A Coulomb centre in an anisotropic trap

A particle in three dimensions has H = p₁² + p₂² + (4/9)p₃² − 1/r + 4x² + y²/4 + 4z², with ħ = 1 and momenta p₁, p₂, p₃ along x, y, z. Enclose its lowest energy E₀.

Bounds are rounded outwards (lower ones down, upper ones up). Gaps and percentages come from the rounded numbers as printed.

Split the coefficient of pᵢ² as sᵢ² + tᵢ². Expanding Σ‖(sᵢ∂ᵢ + κxᵢ/r)ψ‖² ≥ 0 gives Σsᵢ²pᵢ² ≥ (κ/r)Σsᵢ(1 − xᵢ²/r²) − κ², and the last sum is at least that of the two smallest sᵢ, so κ can be set to cancel the Coulomb term. The rest of each kinetic term goes to the trap, as t²p² + w²x² ≥ tw.

All of the kinetic energy: s = (1, 1, 2/3) needs κ = 1/(2/3 + 1) = 3/5, so E₀ ≥ −9/25 = −0.36.

One share for all axes: s = (3/5, 3/5, 2/5) leaves t = (4/5, 4/5, 8/15), and needs κ = 1/(2/5 + 3/5) = 1, so E₀ ≥ −1 + 8/5 + 2/5 + 16/15 = 31/15 > 2.06.

A radial state sees the averages over the axes, (22/27)(−∇² + V) with V = 27r²/8 − 27/(22r); call the bracket's lowest level ε. The state ψ = e^(−a²r²/2) has ⟨rⁿ⁺²⟩/⟨rⁿ⟩ = (n + 3)/(2a²) and ⟨r⟩ = 2/(√π·a), and kinetic energy 3a²/2. So ⟨−∇² + V⟩ = 3a²/2 + 81/(16a²) − 27a/(11√π), which has a minimum near a = 1.49, and a = 3/2 gives ε ≤ 27/8 + 9/4 − 81/(22√π) = 45/8 − 81/(22√π) < 3.55. Hence, from the unrounded value, E₀ ≤ (22/27)ε ≤ 55/12 − 3/√π < 2.90.

So 2.06 ≤ E₀ ≤ 2.90, a gap of 35% of the kinetic energy (2.40). Numerically (uncertified) E₀ ≈ 2.393. On the same scale the lower bounds −0.36 and 2.06 miss it by 115% and 14%, and the upper by 21%.